The terms of spin 2 of h¹² with Coulomb repulsion in a trap: a test of Hund's first rule by pair counting

Twelve electrons occupy the 22 states of one l = 5 shell, without spin–orbit coupling. With n_λ the number of pairs of orbital angular momentum λ,
H = 100 n₀ + 45 n₁ + 33 n₂ + 9 n₃ + 3 n₄ − 12 n₅ − 12 n₆ − 21 n₇ − 12 n₈ − 16 n₉ + 29 n₁₀,
scaled and rounded from Coulomb repulsion between nodeless oscillator orbitals, less its monopole part. Bound E, the lowest of the 2,397 terms of spin 2, and compare it with the term that Hund's rules pick.

Bounds are rounded outwards (lower ones down, upper ones up), the certificate's collected terms down, and the distance to Hund's term up. Gaps and percentages come from the printed numbers.

Hund's term ¹¹H occurs once and contains the determinant with m = 5, …, −5 up and m = 5 down. That has n₀ = 1/11, n₁ = 36/11, n₂ = 5/11, n₃ = 84/11, n₄ = 9/11, n₅ = 12, n₆ = 13/11, n₇ = 180/11, n₈ = 17/11, n₉ = 228/11 and n₁₀ = 21/11, so E(¹¹H) ≈ −554.09. Likewise m = 5, 4, 3, 2, 1, 0, −1, −2 up and m = 5, 4, 3, 2 down is a ⁵(L = 26) state with n₀ = 1/11, n₁ = 18/11, n₂ ≈ 0.585, n₃ ≈ 4.21, n₄ ≈ 1.53, n₅ = 101/13, n₆ ≈ 3.04, n₇ ≈ 13.16, n₈ ≈ 5.18, n₉ ≈ 21.22 and n₁₀ ≈ 7.58, so, from the unrounded numbers, E ≤ −443.5.

Minimizing ⟨H⟩ over mean n_λ ≥ 0, under conditions that every state obeys, bounds E from below. Of the 66 pairs, spin 2 makes Y = n₁ + n₃ + n₅ + n₇ + n₉ = S(S + 1)/2 + 3·12·10/8 = 48 triplets. So E ≥ −1224.0, at n₆ = 18 and n₇ = 48. The squares of the charge and spin multipoles of rank k ≤ 10 can't be negative: G_k = 12 + 2 Σ R_k n_λ ≥ 0 and G′_k = 36 + 2 (Σ_(λ odd) − 3 Σ_(λ even)) R_k n_λ ≥ 0, with the 6j symbol R_k = 11(−1)^λ{5 5 λ; 5 5 k}. The ten holes form pairs too. In a channel of w = 2λ + 1 (singlet) or 3(2λ + 1) (triplet) states, reordering the operators counts h_λ = n_λ + w(1 − 2·12/22) ≥ 0 of them, so n₀ ≥ 1/11, n₁ ≥ 9/11, n₂ ≥ 5/11, n₃ ≥ 21/11, n₄ ≥ 9/11, n₅ ≥ 3, n₆ ≥ 13/11, n₇ ≥ 45/11, n₈ ≥ 17/11, n₉ ≥ 57/11 and n₁₀ ≥ 21/11. With v particles unpaired (the seniority), the quasi-spin Casimir gives n₀ = (12 − v)(12 − v)/44. The levels divide into 24 with v = 4, 254 with v = 6, 920 with v = 8 and 1,199 with v = 10, so n₀ ≤ 16/11.

Each step imposes the violated condition that raises the bound most. Only the closest runners-up are named, and bounds come from the unrounded minima.
1. G₂ = 12 + (390 n₀ + 351 n₁ + 277 n₂ + 176 n₃ + 60 n₄ − 55 n₅ − 149 n₆ − 198 n₇ − 174 n₈ − 45 n₉ + 225 n₁₀)/195 is −50.5 there. Imposing G₂ ≥ 0 gives E ≥ −804.5, at n₄ ≈ 11.97, n₆ ≈ 6.03 and n₉ = 48. In its place, n₁₀ ≥ 21/11 would give −1145.8, G₇ (which was −9.5) would give −1150.8 and G′₇ (which was −38) would give −1152.5.
2. G₄ = 12 + (234 n₀ + 156 n₁ + 36 n₂ − 69 n₃ − 107 n₄ − 60 n₅ + 36 n₆ + 96 n₇ + 36 n₈ − 108 n₉ + 36 n₁₀)/117 is −41.4 there. Imposing G₄ ≥ 0 gives E ≥ −557.7, at n₃ = 252/13, n₆ = 18, n₇ = 198/17 and n₉ ≈ 16.97. In its place, G₃ (which was −21) would give −751.4, G′₃ (which was −43) would give −755.2 and G₅ (which was −14) would give −767.0.
3. G₆ = 12 + (13260 n₀ + 3978 n₁ − 5066 n₂ − 5032 n₃ + 2040 n₄ + 5015 n₅ − 1271 n₆ − 4878 n₇ + 4614 n₈ − 1665 n₉ + 225 n₁₀)/6630 is −19.0 there. Imposing G₆ ≥ 0 gives E ≥ −517.2, at n₃ ≈ 17.69, n₅ = 212/13, n₆ = 18, n₇ ≈ 8.13 and n₉ = 534/91. In its place, n₅ ≥ 3 would give −550.2.
4. Imposing n₀ ≥ 1/11 gives E ≥ −513.8, at n₀ = 1/11, n₃ ≈ 17.47, n₅ ≈ 16.01, n₆ = 197/11, n₇ ≈ 8.16 and n₉ ≈ 6.36. In its place, G₁ (which was −39) would give −515.0.
5. G₁ = 12 − (30 n₀ + 29 n₁ + 27 n₂ + 24 n₃ + 20 n₄ + 15 n₅ + 9 n₆ + 2 n₇ − 6 n₈ − 15 n₉ − 25 n₁₀)/15 is −37.6 there. Imposing G₁ ≥ 0 gives E ≥ −511.6, at n₀ = 1/11, n₃ = 380/39, n₅ ≈ 12.05, n₆ ≈ 12.46, n₇ ≈ 10.57, n₉ ≈ 15.64 and n₁₀ ≈ 5.45. In its place, G₉ (which was −9.7) would give −512.4.
6. Imposing n₈ ≥ 17/11 gives E ≥ −510.6, at n₀ = 1/11, n₃ ≈ 10.60, n₅ ≈ 11.23, n₆ ≈ 11.33, n₇ ≈ 10.60, n₈ = 17/11, n₉ ≈ 15.57 and n₁₀ ≈ 5.03. In its place, G′₃ (which was −5.5) would give −511.2.
7. Imposing n₄ ≥ 9/11 gives E ≥ −510.3, at n₀ = 1/11, n₃ ≈ 10.27, n₄ = 9/11, n₅ ≈ 10.99, n₆ ≈ 10.49, n₇ ≈ 11.29, n₈ = 17/11, n₉ ≈ 15.45 and n₁₀ ≈ 5.05. In its place, G₉ (which was −2.4) would give −510.4.
8. Imposing n₂ ≥ 5/11 gives E ≥ −510.2, at n₀ = 1/11, n₂ = 5/11, n₃ ≈ 9.78, n₄ = 9/11, n₅ ≈ 11.08, n₆ ≈ 10.24, n₇ ≈ 11.36, n₈ = 17/11, n₉ ≈ 15.78 and n₁₀ ≈ 4.85. In its place, n₁ ≥ 9/11 would give −510.2.
9. Imposing n₁ ≥ 9/11 gives E ≥ −510.0, at n₀ = 1/11, n₁ = 9/11, n₂ = 5/11, n₃ ≈ 9.25, n₄ = 9/11, n₅ = 519/52, n₆ ≈ 11.11, n₇ ≈ 10.66, n₈ = 17/11, n₉ ≈ 17.29 and n₁₀ ≈ 3.98. In its place, G₉ (which was −1.1) would give −510.1.
10. G′₃ = 36 + (2730 n₀ − 728 n₁ + 1232 n₂ − 43 n₃ − 805 n₄ + 420 n₅ − 1036 n₆ + 56 n₇ + 924 n₈ − 420 n₉ − 900 n₁₀)/455 is −1.32 there. Imposing G′₃ ≥ 0 gives E ≥ −509.9, at n₀ = 1/11, n₁ = 9/11, n₂ ≈ 0.7471, n₃ ≈ 8.939, n₄ = 9/11, n₅ ≈ 10.040, n₆ ≈ 10.944, n₇ ≈ 10.708, n₈ = 17/11, n₉ ≈ 17.494 and n₁₀ ≈ 3.854.
11. G₅ = 12 − (156 n₀ + 78 n₁ − 22 n₂ − 72 n₃ − 40 n₄ + 33 n₅ + 59 n₆ − 6 n₇ − 66 n₈ + 45 n₉ − 9 n₁₀)/78 is −0.161 there. Imposing G₅ ≥ 0 gives E ≥ −509.9, at n₀ = 1/11, n₁ = 9/11, n₂ ≈ 0.700, n₃ ≈ 9.02, n₄ = 9/11, n₅ = 10, n₆ ≈ 10.93, n₇ ≈ 10.70, n₈ ≈ 1.60, n₉ ≈ 17.46 and n₁₀ ≈ 3.86.
Now all 32 hold. For a certificate, subtract the conditions with rounded multipliers, collect terms, and give all 66 pairs the lowest coefficient:
H ≥ H − 20.92 G₂ − 7.097 G₄ − 2.147 G₆ − 36.93 h₀ − 0.1071 G₁ − 0.03058 h₄ − 1.122 h₁ − 0.1031 G′₃ − 0.1403 G₅ + 6.63 (Y − 48)
≥ −682.589 + 2.618 n₀ + 2.613 n₁ + 2.613 n₂ + 2.614 n₃ + 2.615 n₄ + 2.617 n₅ + 2.618 n₆ + 2.619 n₇ + 2.618 n₈ + 2.616 n₉ + 2.614 n₁₀
≥ −682.589 + 66·2.613 ≥ −510.2. The unrounded certificate, which isn't printed, proves the stronger −509.9.

The best S = 2 vector in 2,936 determinants, with n_λ ≈ 0.42, 2.21, 2.32, 5.08, 4.04, 8.48, 4.94, 13.03, 4.33, 19.21, 1.95, gives E ≤ −460.9. Its excess of 49.3 over −510.2 comes from the certificate's terms (multiplier times value in the unrounded state), led by 7.097·1.89 for G₄ (27%), 36.93·0.331 for h₀ (25%), 20.92·0.518 for G₂ (22%), 2.147·3.92 for G₆ (17%) and 0.1031·19.1 for G′₃ (4%). The linear program (8 ms) leaves a gap of 53% of 93.2, that vector's distance to ¹¹H. For O cubic in the fermion operators, O†O + OO† ≥ 0 has no three-body part. These T1 and T2 conditions (0.2 s) raise the bound to −478.0 (gap 18%).
So 76.0 ≤ E − E(¹¹H) ≤ 93.2, with the lower bound from the run with T1 and T2, whose own certificate isn't printed. The terms of spin 2 obey Hund's first rule, as is proved from step 3 on.

Lower and upper bounds on the lowest term of each spin, measured from ¹¹H:
S | how many | linear program | + T1, T2 | at most
5 | 1 | −30.6 | −23.2 | 0.0
4 | 42 | 0.3 | 16.6 | 36.6
3 | 496 | 25.2 | 50.3 | 67.9
2 | 2,397 | 44.1 | 76.0 | 93.2
1 | 4,868 | 57.4 | 93.3 | 110.5
0 | 2,958 | 64.0 | 107.0 | 119.2
¹¹H is the only term with S = 5, so that row is exactly 0.
The ground state has S = 5, and a change of spin costs at least 16.6.